Certified correlations of a spin-(1, 1, ½, ½, ½) Heisenberg strip with five sites, one triangle and one pendant spin per cell

Each cell n ∈ ℤ has spins aₙ, bₙ, cₙ, dₙ and fₙ of lengths 1, 1, ½, ½ and ½ (ħ = 1), and

H = Σₙ [aₙ·bₙ + aₙ·cₙ + bₙ·cₙ + cₙ·dₙ + cₙ·fₙ + fₙ·cₙ₊₁].

Bound the mean of O = aₙ·cₙ, averaged over n, in every ground state, and then other correlations.

Bounds, including those on probabilities, are rounded outwards (lower ones down, upper ones up). Widths and probabilities come from the printed bounds.

The spectrum of O runs from −1 to 0.5. A matrix-product state of bond dimension χ = 48 has energy at most U = −3.1994 per cell. A ground state of H is a trial state for H + tΣₙO, so if that operator's energy is at least L(t), then t⟨O⟩ ≥ L(t) − U.

For t = 0.25, that operator is the sum of the translates of

K = a₂·b₂ + 1.25 a₂·c₂ + b₂·c₂ + c₂·d₂ + c₂·f₂ + f₁·c₂.

The lowest sectors of K begin at −2.784 for total spin 0, −3.2745 for 1 and −2.857 for 2. So ⟨O⟩ ≥ (−3.275 + 3.1994)/0.25 ≥ −0.303.

For t = −0.5, take

K = a₂·b₂ + 0.5 a₂·c₂ + b₂·c₂ + c₂·d₂ + c₂·f₂ + f₁·c₂.

The lowest sectors of K begin at −2.843 for total spin 0, −3.325 for 1 and −2.659 for 2. So ⟨O⟩ ≤ (−3.325 + 3.1994)/(−0.5) ≤ 0.252.

Averaged over translations, any state's density matrix on the consecutive sites b₁, c₁, d₁, f₁, a₂, b₂, c₂, d₂, f₂ (written b₁…f₂) has equal marginals on its first and last four spins. Minimizing the energy over all such matrices, at round values of t picked with hindsight from the optimization below, gives:

t | L(t) | ⟨O⟩
−1 | −3.472 | ≤ 0.273
−0.5 | −3.305 | ≤ 0.212
−0.2 | −3.2431 | ≤ 0.219
0.1 | −3.2331 | ≥ −0.337
0.2 | −3.2452 | ≥ −0.229
0.5 | −3.333 | ≥ −0.268

With t optimized for each side (in places only coarsely), and shown rounded, the interval closes as follows. Each row rests on separate certificates, which are not printed. Widths are fractions of the operator's spectral range.

best cluster tried of each length, by L(0) | L(0) | best t found (lower, upper) | ⟨O⟩ | width | time
f₁…f₂ | −3.25001 | 0.3495, −0.457 | −0.284 to 0.250 | 36% | 0.6 s
d₁…f₂ | −3.232 | 0.276, −0.343 | −0.229 to 0.206 | 29% | 0.2 s
c₁…f₂ | −3.230 | 0.262, −0.324 | −0.223 to 0.201 | 28% | 0.5 s
b₁…f₂ | −3.230 | 0.264, −0.326 | −0.220 to 0.199 | 28% | 1 s

Without any U, b₁…f₂ allows −1 to 0.5; with U = −1.87499 (χ = 1), −1 to 0.5; with U = −2.795 (χ = 2), −0.805 to 0.5; with U = −3.114 (χ = 4), −0.437 to 0.355; with U = −3.1962 (χ = 8), −0.232 to 0.208.

The same method bounds other means. The last two columns, from the density matrix that gives L(0) and from the trial state, are uncertified.

operator | spectral range | proved on b₁…f₂ | width | at L(0) | trial state
aₙ·bₙ | 3 | −2 to −1.937 | 2.1% | −2.000 | −2.000
aₙ·cₙ | 1.5 | −0.220 to 0.199 | 28% | 0.000 | 0.000
cₙ·dₙ | 1 | −0.561 to −0.297 | 26% | −0.442 | −0.479
cₙ·fₙ | 1 | −0.519 to −0.259 | 26% | −0.390 | −0.360
(aₙ·bₙ)² | 3 | 3.811 to 4 | 6.3% | 4.000 | 4.000
dₙ·fₙ | 1 | 0.151 to 0.248 | 9.7% | 0.223 | 0.226
dₙ·cₙ₊₁ | 1 | −0.277 to −0.048 | 23% | −0.161 | −0.147
cₙ·cₙ₊₁ | 1 | 0.091 to 0.246 | 16% | 0.210 | 0.136
dₙ·dₙ₊₁ | 1 | 0.030 to 0.246 | 22% | 0.207 | 0.172

These averages over n have consequences. The spins aₙ and bₙ are entangled for at least some n, as −1.937 < −1, the limit for separable states. The spins aₙ and cₙ add up to ½ with mean probability 20.0 to 48.0%. The spins cₙ and dₙ are entangled for at least some n, as −0.297 < −0.25, and form a singlet with mean probability 54.7 to 81.1%. The spins cₙ and fₙ are entangled for at least some n, as −0.259 < −0.25, and form a singlet with mean probability 50.9 to 76.9%. The sign of ⟨aₙ·cₙ⟩ stays open.